Weighted clusters for the spin-1/2 XXZ model on the checkerboard lattice, J = (1, 0.4), Δ = 1.5

Spins 1/2 sit on the infinite checkerboard lattice (a square lattice with both diagonals in every other square). Its 2D cell has two sites (A1, A2), and A2(1,0) is A2 shifted by (1,0) cells. Each cell's six bonds form two symmetry classes:
class 1, J₁ = 1: A1–A2, A1–A2(1,0), A1–A2(0,1), A1–A2(1,1) (making a connected net)
class 2, J₂ = 0.4: A1–A1(0,1), A2–A2(1,0) (making chains)
H = Σ J (SˣᵢSˣⱼ + SʸᵢSʸⱼ + Δ SᶻᵢSᶻⱼ) counts each bond once, with Δ = 1.5 and ħ = 1. Bound the ground-state energy per site, e.

Bounds are rounded outwards (lower ones down, upper ones up). Unless stated otherwise, gaps and percentages come from the printed numbers.

Let t₁, t₂ be the means of ⟨SˣSˣ + SʸSʸ⟩ over each class and z₁, z₂ those of ⟨SᶻSᶻ⟩ over each class. Then e = 2t₁ + 0.4 t₂ + 3z₁ + 0.6 z₂. One bond splits by its total Sᶻ, with levels −0.875, 0.125, 0.375 in class 1; −0.35, 0.05, 0.15 in class 2. Term by term, e ≥ −2 × 0.875 − 0.35 = −2.1000.

Any state bounds e from above. These repeat a unit along the given cell vectors, perhaps with commuting or disjoint gates on top, so that interval arithmetic can evaluate them on the infinite lattice.
optimized unit | repeated by | e ≤
two unentangled spins | (1,0) (0,1) | −0.6 + 10⁻⁶
two spins with 6 commuting gates exp(−iθSᶻSᶻ), one a bond, in local axes | (1,0) (0,1) | −0.7190
one 16-site cluster | (2,2) (2,−2) | −0.7028
one 16-site cluster joined by three 4-site gates | (2,2) (2,−2) | −0.7329

For Anderson's cluster bound, spread one cell's total couplings, 4 for t₁, 0.8 for t₂, 6 for z₁ and 1.2 for z₂, over the matching terms in a cluster, to make an operator W. Averaged over its symmetry copies, ⟨W⟩ = 2e in the ground state, so e ≥ λ/2 for its lowest eigenvalue λ. The weights can be tuned, and other terms added with weights that cancel over equivalent places, since neither changes that average. These are six of 50 clusters tried with tuned weights, each the best trade-off of bound and simplicity in its size range, except V, picked as a weaker contrast:
I, A1 with four of its six neighbours: A1, A2, A2(1,0), A2(0,1), A2(1,1)
II, A1 with its six neighbours: A1, A1(0,1), A1(0,−1), A2, A2(1,0), A2(0,1), A2(1,1)
III, a class-2 bond with seven of its eight neighbours: A1, A1(0,1), A2(0,1), A2(1,1), A2, A2(1,0), A1(0,−1), A2(0,2), A2(1,2)
IV, A1 with its six neighbours and four further sites: A1, A1(0,1), A1(0,−1), A2, A2(1,0), A2(0,1), A2(1,1), A2(0,−1), A2(1,−1), A2(0,2), A2(1,2)
V, a class-1 square with its eight neighbours: A1, A2, A1(−1,0), A2(0,1), A1(0,1), A1(0,−1), A2(1,0), A2(−1,0), A1(−1,1), A1(−1,−1), A2(1,1), A2(−1,1)
VI, a class-2 bond with its eight neighbours and four further sites: A1, A1(0,1), A2(0,1), A2(1,1), A1(0,−1), A1(0,2), A2, A2(1,0), A2(0,2), A2(1,2), A1(1,0), A1(−1,0), A1(1,1), A1(−1,1)

The table has certified lower bounds on e, with the number of free weights in brackets. The gap is from a row's best bound to the best trial state's energy, relative to that energy's magnitude, 0.7329.
cluster | sites | bonds by class | equal weights | tuned weights | added pair terms | added four-site terms | gap | seconds
I | 5 | 4+2 | −0.7967 | none free | none free | none free | 8.7% | <0.1
II | 7 | 8+4 | −0.8890 | −0.7759 (4) | none free | −0.7759 (6) | 5.9% | 0.3
III | 9 | 10+5 | −0.8290 | −0.7590 (16) | −0.7561 (24) | not run | 3.2% | 0.7
IV | 11 | 12+6 | −0.7919 | −0.7563 (8) | −0.7536 (14) | not run | 2.8% | 0.8
V | 12 | 16+8 | −0.8487 | −0.7589 (4) | −0.7513 (8) | not run | 2.5% | 1
VI | 14 | 20+8 | −0.8085 | −0.7495 (16) | −0.7475 (34) | not run | 2.0% | 33
On VI, tuned weights close 78% of the gap from −0.8085 and added pair terms 2.6%.

Number the sites of IV from 1 to 11. Each row's terms share its weight evenly.
for | terms | equal weight | mean in a ground state of that W | tuned weight
t₁ | 1–4, 1–5, 1–6, 1–7 | 4/3 | −0.169 | 1.986
t₁ | 2–6, 2–7, 3–4, 3–5 | 4/3 | −0.148 | 1.187
t₁ | 2–10, 2–11, 3–8, 3–9 | 4/3 | −0.195 | 0.827
t₂ | 1–2, 1–3 | 4/15 | 0.046 | 0.072
t₂ | 4–5, 6–7 | 4/15 | 0.052 | 0.581
t₂ | 8–9, 10–11 | 4/15 | 0.044 | 0.147
z₁ | 1–4, 1–5, 1–6, 1–7 | 2 | −0.192 | 3.012
z₁ | 2–6, 2–7, 3–4, 3–5 | 2 | −0.183 | 1.18
z₁ | 2–10, 2–11, 3–8, 3–9 | 2 | −0.202 | 1.808
z₂ | 1–2, 1–3 | 0.4 | 0.137 | −0.889
z₂ | 4–5, 6–7 | 0.4 | 0.198 | 1.468
z₂ | 8–9, 10–11 | 0.4 | 0.206 | 0.621
Equal weights let t₁ be −0.195 on 2–10 but −0.148 on the equivalent 2–6. Tuning gives these two terms the weights 0.21 and 0.30, and both means become −0.171 in a mixture of the tuned W's lowest states. For total Sᶻ = 1/2, 3/2, 5/2, 7/2, 9/2, W's lowest levels are −1.5127, −1.5104, −1.5126, −0.5744, 0.3630, and no other sector goes below the least of them. With these rounded weights, interval Cholesky factorization proves W ≥ −1.5128, so e ≥ −0.7564. The table's −0.7563 comes from a separate certificate, with the weights tuned to seven decimals.

That optimum still tells apart operators that the lattice makes equivalent. Added terms equalize the sets (a) and (b) in turn, each the best of up to four tried, using two of the six further free weights.
set | added terms | mean just before its turn | weight
(a) | SˣSˣ + SʸSʸ on 1–8, 1–9, 1–10, 1–11 | −0.033 | 0.221
(a) | SˣSˣ + SʸSʸ on 2–4, 2–5, 3–6, 3–7 | −0.043 | −0.221
(b) | Sᶻ₁Sᶻ₈, Sᶻ₁Sᶻ₉, Sᶻ₁Sᶻ₁₀, Sᶻ₁Sᶻ₁₁ | −0.140 | 0.422
(b) | Sᶻ₂Sᶻ₄, Sᶻ₂Sᶻ₅, Sᶻ₃Sᶻ₆, Sᶻ₃Sᶻ₇ | −0.144 | −0.422
The twelve earlier weights are now 3.015, 0.649, 0.336, 0.086, 0.633, 0.081, 4.856, 0.413, 0.731, −0.893, 1.713, 0.38. With this rounding, W ≥ −1.5109, so e ≥ −0.7555, a gain of 0.0009. With unrounded weights, the two steps bring 49% and 51% of the gain. The table's −0.7536 comes from a separate certificate, with all 14 free weights tuned to seven decimals.

The best lower bound is the table's entry for VI with added pair terms, whose certificate isn't printed. So −0.7475 ≤ e ≤ −0.7329, which is 0.1329 to 0.1475 below the unentangled state's −0.6. Diagonalizing 16 sites with periods (2,2) (2,−2) gives an uncertified −0.7457.
uncertified mean | optimum of cluster VI | best trial state | difference × coefficient in e
t₁ | −0.1636 | −0.1298 | 0.0676
t₂ | 0.0585 | 0.0333 | −0.0101
z₁ | −0.1775 | −0.1985 | −0.0630
z₂ | 0.1483 | 0.1815 | 0.0199
The last column adds up to 0.0144, which differs from cluster VI's gap of 0.0146 owing to rounding.

Retuning cluster IV, without added terms, at other values of Δ gives these bounds, beside its uncertified means:
Δ | e ≥ | t₁ | t₂ | z₁ | z₂
0 | −0.4817 | −0.28 | 0.22 | −0.06 | 0.01
0.5 | −0.5469 | −0.28 | 0.19 | −0.07 | 0.01
1 | −0.6288 | −0.23 | 0.12 | −0.12 | 0.06
2 | −0.9153 | −0.13 | 0.03 | −0.21 | 0.19
2.5 | −1.0908 | −0.10 | 0.02 | −0.22 | 0.21
3.5 | −1.4640 | −0.07 | 0.01 | −0.24 | 0.23
Used as a trial state at another Δ, the original ground state has energy e + (2z₁ + 0.4 z₂)(Δ − 1.5), which can't be below that row's bound. Since e ≤ −0.7329, Δ = 2.5 gives 2z₁ + 0.4 z₂ ≥ (−1.0908 + 0.7329)/1 ≥ −0.358 and Δ = 1 gives 2z₁ + 0.4 z₂ ≤ (−0.6288 + 0.7329)/(−0.5) ≤ −0.208.